Two-mode Rabi model: which of two sectors lies lower

A doublet (σz = ±1, σ₊ = σ₋† = |↑⟩⟨↓|) couples to untruncated oscillators a and b. In units of a's quantum,
H = a†a + b†b + σz + 0.2(ab + a†b†)(σ₊ + σ₋).
E₁ is the lowest energy among the states that H connects to |0,0,↓⟩ (no quanta in a, none in b), and E₂ the same for |1,0,↓⟩. Enclose E₂ − E₁.

Bounds are rounded outwards (lower ones down, upper ones up), and pivots are rounded down. Gaps come from the printed numbers.

First sector. abσ₊ annihilates |0,0,↓⟩, and a†b†σ₊ and a†b†σ₋ alternately generate |0,0,↓⟩, |1,1,↑⟩, |2,2,↓⟩, |3,3,↑⟩, |4,4,↓⟩, …. In this chain d(n) = ⟨n|H|n⟩ and β(n) = ⟨n−1|H|n⟩², counting sites from 0.
|2j,2j,↓⟩: d(2j) = 2j + 2j − 1 = 4j − 1, β(2j) = 0.04(2j)².
|2j+1,2j+1,↑⟩: d(2j+1) = (2j+1) + (2j+1) + 1 = 4j + 3, β(2j+1) = 0.04(2j+1)².
Thus d = −1, 3, 3, 7, 7, 11, 11, 15, … and β = 0, 0.04, 0.16, 0.36, 0.64, 1, 1.44, 1.96, ….

Second sector. abσ₊ annihilates |1,0,↓⟩, and a†b†σ₊ and a†b†σ₋ alternately generate |1,0,↓⟩, |2,1,↑⟩, |3,2,↓⟩, |4,3,↑⟩, |5,4,↓⟩, ….
|2j+1,2j,↓⟩: d(2j) = (2j+1) + 2j − 1 = 4j, β(2j) = 0.04(2j+1)(2j).
|2j+2,2j+1,↑⟩: d(2j+1) = (2j+2) + (2j+1) + 1 = 4j + 4, β(2j+1) = 0.04(2j+2)(2j+1).
Thus d = 0, 4, 4, 8, 8, 12, 12, 16, … and β = 0, 0.08, 0.24, 0.48, 0.8, 1.2, 1.68, 2.24, ….

In the first sector, ψ = (20, −1) has Σψ² = 401 and Σdψ² = −400 + 3 = −397, and the links subtract 2(20√0.04) ≥ 8, so ⟨H⟩ ≤ (−397 − 8)/401 ≤ −1.009. For any weight q > 0, a link can lower the energy by at most qψ(n)² + (β/q)ψ(n−1)², by a completed square. So H ≥ diag R, with R(n) = d(n) − q(n) − β(n+1)/q(n+1) and q(0) = 0. In the second sector, q(2j) = 1.25(2j+1) and q(2j+1) = 1.25(2j+2) give, for n ≥ 1,
R(2j) = 4j − 1.25(2j+1) − 0.032(2j+1) = 1.436j − 1.282,
R(2j+1) = 4j + 4 − 1.25(2j+2) − 0.032(2j+2) = 1.436j + 1.436.
Beyond site 3, R(n) ≥ R(4) = 1.59 ≥ x = −0.022, so there the pivots of H − x, eliminated inwards by p(n) = d(n) − x − β(n+1)/p(n+1), are at least q(n). From q(4) = 6.25, rounding down:
p(3): 8.022 − 0.8/6.25 → 7.894
p(2): 4.022 − 0.48/7.894 → 3.961
p(1): 4.022 − 0.24/3.961 → 3.961
p(0): 0.022 − 0.08/3.961 → 0.001
All are positive, so E₂ ≥ −0.022 > −1.009 ≥ E₁.

Conversely, for E₂, ψ = (50, −4) has Σψ² = 2516 and Σdψ² = 64 = 64, and the links subtract 2(200√0.08) ≥ 113.1, so ⟨H⟩ ≤ (64 − 113.1)/2516 ≤ −0.019. For E₁, q(2j) = 1.6(2j) and q(2j+1) = 1.6(2j+1) give
R(2j) = 4j − 1 − 1.6(2j) − 0.025(2j+1) = 0.75j − 1.025,
R(2j+1) = 4j + 3 − 1.6(2j+1) − 0.025(2j+2) = 0.75j + 1.35.
Beyond site 3, R(n) ≥ R(4) = 0.475 ≥ x = −1.012, and from q(4) = 6.4:
p(3): 8.012 − 0.64/6.4 → 7.912
p(2): 4.012 − 0.36/7.912 → 3.966
p(1): 4.012 − 0.16/3.966 → 3.971
p(0): 0.012 − 0.04/3.971 → 0.001
Hence 0.987 ≤ E₂ − E₁ ≤ −0.019 + 1.012 = 0.993.

With more digits, and the two gaps' sum relative to the splitting of about 0.990:
last site kept | E₁ | E₂ | both gaps/splitting | decided | time
1 | [−1.01011, −1.00997] | [−0.02023, −0.01990] | 4.7e-4 | yes | 6 ms
2 | [−1.0100771, −1.0100751] | [−0.0202069, −0.0201994] | 9.6e-6 | yes | 6 ms
3 | [−1.010076281, −1.010076265] | [−0.020204119, −0.020204043] | 9.3e-8 | yes | 5 ms
So 0.989872146 ≤ E₂ − E₁ ≤ 0.989872238 from the last row, against 1 without the coupling. The last row's upper states have ⟨a†a⟩ ≈ 0.00258, ⟨b†b⟩ ≈ 0.00258 and ⟨σz⟩ ≈ −0.995, against ⟨a†a⟩ ≈ 1.01, ⟨b†b⟩ ≈ 0.00523 and ⟨σz⟩ ≈ −0.990 (uncertified).

With the couplings scaled by λ:
λ | E₂ − E₁
0.25 | [0.999, 1.000]
0.5 | [0.997, 0.998]
0.75 | [0.994, 0.995]
1 | [0.989, 0.990]
1.25 | [0.984, 0.985]
1.5 | [0.976, 0.977]
2 | [0.957, 0.958]